Quantum bond vibrations in the cation of chrysene, C₁₈H₁₂⁺

In a Su–Schrieffer–Heeger model without Coulomb terms, 17 π electrons in all, each of spin ½, move on 18 carbon atoms, bonded along 1–2–3–4–5–6–1, 4–10–11–12–13–14–15–16–17–18–9–10, 5–7–8–9, 13–18. The one-electron matrix h has −t on each of the 21 bonds, and each t is the coordinate of its own untruncated oscillator, with the potential (t − 1)²/κ and the quantum ω. In units of an unstrained bond's hopping, κ = 0.6 and ω = 0.05. Enclose the ground energy E, counted from the free oscillators' zero-point energy.

Bounds are rounded outwards (lower ones down, upper ones up), and both terms of a bond's energy are rounded so as to lower it. The tables' gaps come from the printed numbers.

At t = 1, det(x + h) = (x⁹ − x⁸ − 10x⁷ + 8x⁶ + 32x⁵ − 21x⁴ − 39x³ + 22x² + 15x − 8)(x⁹ + x⁸ − 10x⁷ − 8x⁶ + 32x⁵ + 21x⁴ − 39x³ − 22x² + 15x + 8). The occupied Hückel levels are −2.499, −2.167, −1.701, −1.540, −1.286, −1.216, −0.875, −0.792, −0.520, the last singly, which give −24.672. A Lewis structure that doubles 1–6, 2–3, 4–5, 7–8, 9–18, 10–11, 12–13, 14–15, at t = 1.6, gives E ≤ −8·2.6 = −20.8.

At any geometry the electrons' energy is at least −tr|X| − μ, with X = h − μ, and tr|X| ≤ tr(A + XA⁻¹X)/2 for every matrix A > 0. That is quadratic in the t's, so H lies above a set of softened harmonic oscillators. For μ = 0 and a diagonal A, each atom adds −A/2. A bond gains −ct², with c the mean of 1/A on its two atoms, and its ground energy is −c/(1 − κc) + (ω/2)(√(1 − κc) − 1).
A = 2.1, as in McClelland's bound, gives E ≥ −18·1.05 − 21(0.6667 + 0.0039) = −32.9826. Better, take A = 2 on the twelve atoms with two bonds and 2.4 on the six atoms with three bonds:
eight bonds of type 2–2: c = 1/2, 1 − κc = 7/10, energy −0.7143 − 0.0041
eight bonds of type 2–3: c = 11/24, 1 − κc = 29/40, energy −0.6322 − 0.0038
five bonds of type 3–3: c = 5/12, 1 − κc = 3/4, energy −0.5556 − 0.0034
So E ≥ −(12·2 + 6·2.4)/2 − 8·0.7184 − 8·0.636 − 5·0.559 = −32.8302.

From above, relaxing the bonds to t = 1 + κp, with p the bond order, moves the levels to −3.32, −2.93, −2.34, −2.11, −1.73, −1.64, −1.22, −1.10, −0.71, at an elastic cost of 4.420. From the unrounded levels, that determinant gives E ≤ −29.087, and mixing in states with one phonon and one electron–hole pair gives E ≤ −29.122 (50 ms). The tables give upper minus lower bound relative to the upper bound's gain over Hückel, here 4.450. The choice A = |X|, with μ at the Fermi level, makes the inequality exact at one geometry, but here μ lies on the half-filled level, so |X| is singular. The first two rows are worked above, and the last bound is a separate certificate with a full matrix A.
A | E ≥ | gap
a number | −32.9826 | 87%
by number of bonds | −32.8302 | 83%
optimized (40 ms) | −29.374 | 5.7%

The optimized A leaves frequencies of 0.34 to 0.84 times ω. Against the determinant it loses 0.287, 34% of that in the potential's minimum and 66% in zero-point energy, while the phonon admixture gains 0.035. Uncertified:
bonds | relaxed t | mean t in the lower bound
1–2, 15–16 | 1.38 | 1.38
1–6, 14–15 | 1.41 | 1.41
2–3, 16–17 | 1.39 | 1.40
3–4, 17–18 | 1.37 | 1.36
4–5, 13–18 | 1.32 | 1.32
4–10, 9–18 | 1.26 | 1.26
5–6, 13–14 | 1.33 | 1.33
5–7, 12–13 | 1.31 | 1.31
7–8, 11–12 | 1.40 | 1.41
8–9, 10–11 | 1.36 | 1.35
9–10 | 1.30 | 1.31

one change | range of relaxed t | E ≥, optimized A | E ≤ | gap
ω = 0.03 | as above | −29.295 | −29.108 | 4.2%
ω = 0.3 | as above | −30.122 | −29.265 | 19%
ω = 0.5 | as above | −30.614 | −29.356 | 27%
ω = 1 | as above | −31.709 | −29.534 | 45%
κ = 0.1 | 1.04 to 1.07 | −25.487 | −25.414 | 9.8%
κ = 0.2 | 1.09 to 1.14 | −26.270 | −26.157 | 7.6%
κ = 0.3 | 1.13 to 1.20 | −27.049 | −26.898 | 6.8%
κ = 1.2 | 1.49 to 1.84 | −34.039 | −33.567 | 5.3%
κ = 1.5 | 1.59 to 2.06 | −36.400 | −35.789 | 5.5%